TM gap above band 1 of a hexagonal photonic crystal of round holes, with plane group p6mm

Light in the plane of an infinite crystal obeys −∇²E = (2πν)² εE, for the field perpendicular to the plane, where ν is 1 over the vacuum wavelength. The cell is spanned by two unit vectors 120° apart. With centres in fractional coordinates, ε = 1 in discs of radius 0.26 centred at (1/3, 2/3) and (2/3, 1/3); and ε = 6 elsewhere. Bound max ν₁(k) and min ν₂(k) over the Brillouin zone.

Bounds, including that on |k|, are rounded outwards (lower ones down, upper ones up). So are the percentages that bound gap/midgap, which come from the printed bounds on ν.

Wave vectors are listed in the reciprocal basis, so exp(2πi G·r) is periodic for integers G = (h, j), and |G|² = (4/3)[h² + hj + j²]. The discs fill f = 2×π×0.26²/(√3/2) ≈ 0.4905 of the cell. So ε has mean 3.548 and Fourier coefficients (−5) × f F S, where F = 2J₁(x)/x at x = 2π|G| × radius, and S is the mean of exp(−2πi G·r) over the centres. These are the first few, with each entry calculated from unrounded values:

G | G² | x | F | S | coefficient
(1, 0) | 4/3 | 1.89 | 0.616 | −0.5 | 0.756
(1, 1) | 4 | 3.27 | 0.143 | 1 | −0.351
(2, 0) | 16/3 | 3.77 | 0.013 | −0.5 | 0.016
(2, 1) | 28/3 | 4.99 | −0.131 | −0.5 | −0.160
(3, 0) | 12 | 5.66 | −0.116 | 1 | 0.285
(2, 2) | 16 | 6.53 | −0.044 | 1 | 0.108
(3, 1) | 52/3 | 6.80 | −0.019 | −0.5 | −0.023

Write [g] for a function's matrix in the kept plane waves. Ritz's method, with [ε], gives upper bounds. By Cauchy–Schwarz, multiplication by a positive g is at least the operator that is [1/g]⁻¹ on those waves and 0 on the rest. Apply that to g = c − ε, with a constant c > 6. The omitted waves then decouple and see ε = c. So replacing [ε] by c − [1/g]⁻¹ gives lower bounds, so long as each omitted wave has |k + G|² ≥ cν².

For example, at k = (1/2, 0) keep the two waves with |k + G|² = 1/3, the next having 1. The better standing wave puts 0.4905 − 0.1512 of its square in the discs, so ν₁² ≤ (1/3)/(0.3393×1 + 0.6607×6), or ν₁ ≤ 0.279. For ν = 0.263, c ≈ 14.46, and the replacement's larger eigenvalue is c − 1/(0.3393×0.074294 + 0.6607×0.11820) ≈ 4.780, at most |k|²/ν² ≈ 4.819. So ν₁ ≥ 0.263 there.

Symmetry and time reversal leave 1/12 of the zone, a triangle with corners Γ = (0, 0), M = (1/2, 0) and K = (1/3, 1/3). There |k| ≤ 0.667, so c = (least omitted |G| − 0.667)²/0.56², rounded down, serves up to ν = 0.56. Where a coarse search puts the edges:

waves | next G² | c | ν₁ at K | ν₂ at M | time
13 | 16/3 | 8.6 | [0.2849, 0.2938] | [0.306, 0.336] | 6 ms
43 | 52/3 | 38.9 | [0.29276, 0.29342] | [0.3320, 0.3345] | 9 ms
121 | 48 | 125 | [0.29326, 0.29337] | [0.33389, 0.33429] | 30 ms
349 | 388/3 | 365 | [0.293342, 0.293363] | [0.334179, 0.334249] | 0.3 s

With 349 waves, the symmetry points and corners have:

k | vacuum ν² | ν₁ | ν₂
Γ | 0, 4/3 (×6) | [0.000, 0.001] | [0.521, 0.522]
M | 1/3 (×2) | [0.270, 0.271] | [0.334, 0.335]
K | 4/9 (×3) | [0.293, 0.294] | [0.380, 0.381]

The quadratic form is convex in k. So on a triangle, the top Ritz value in the centre's lowest state is greatest at a corner, and bounds ν₁ from above. Five triangles give ν₁ ≤ 0.3139:

corners | its ν there
Γ, M, (1/6, 1/6) | 0.0262, 0.3005, 0.1746
(1/6, 1/6), (1/3, 1/12), (1/4, 1/4) | 0.1763, 0.2273, 0.2558
(1/4, 1/4), (1/3, 1/12), (1/3, 5/24) | 0.2538, 0.2285, 0.2734
(1/4, 1/4), (1/3, 5/24), K | 0.2600, 0.2721, 0.3097
(1/3, 1/12), M, K | 0.2418, 0.2774, 0.3139

For ν₂, take the lower-bound form, replace it by its tangent in k at the centre, and add a large penalty, of rank one, on its own lowest state there. The least eigenvalue is then at most ν₂², and concave in k, so it's least at a corner. Five triangles give ν₂ ≥ 0.3074:

corners | its ν there
Γ, (1/4, 0), (1/6, 1/6) | 0.5141, 0.4335, 0.4234
(1/6, 1/6), (1/3, 1/12), K | 0.4206, 0.3746, 0.3364
(1/4, 0), (1/3, 1/12), (1/6, 1/6) | 0.4343, 0.3752, 0.4270
(1/4, 0), M, (1/3, 1/12) | 0.4290, 0.3074, 0.3780
(1/3, 1/12), M, K | 0.3656, 0.3190, 0.3489

Now bisect the worst cell repeatedly, each half keeping its parent's bound if that is better.

triangles | max ν₁ ≤ | min ν₂ ≥ | gap/midgap ≥ | time
1 + 1 | 0.3393 | 0.2921 | not proved | 73 ms
5 + 5 | 0.3139 | 0.3074 | not proved | 0.4 s
20 + 20 | 0.2939 | 0.3336 | 12.6% | 1.9 s
80 + 80 | 0.2934 | 0.3341 | 12.9% | 8.5 s

So 0.2934 < ν < 0.3341 has no TM mode. Conversely ν₁ ≥ 0.293342 at K and ν₂ ≤ 0.334249 at M, which encloses both edges and limits the ratio to 13.1%. Before rounding, the cutoff's uncertainty in those two levels makes up nearly all of the enclosures' combined width. Those two Ritz states hold 97% and 82% of their electric energy where ε = 6.

TE modes fill this gap: band 1 runs from 0 at Γ to above 0.383 at K.

With 151 waves and other sizes:

radius | max ν₁ | min ν₂
0.215 | [0.282, 0.283] | [0.293, 0.294]
0.245 | [0.288, 0.289] | [0.317, 0.319]
0.275 | [0.298, 0.299] | [0.353, 0.354]

Raising ε anywhere lowers every frequency, so 0.299 < ν < 0.317 stays free of TM modes even if each radius errs independently by up to 0.015.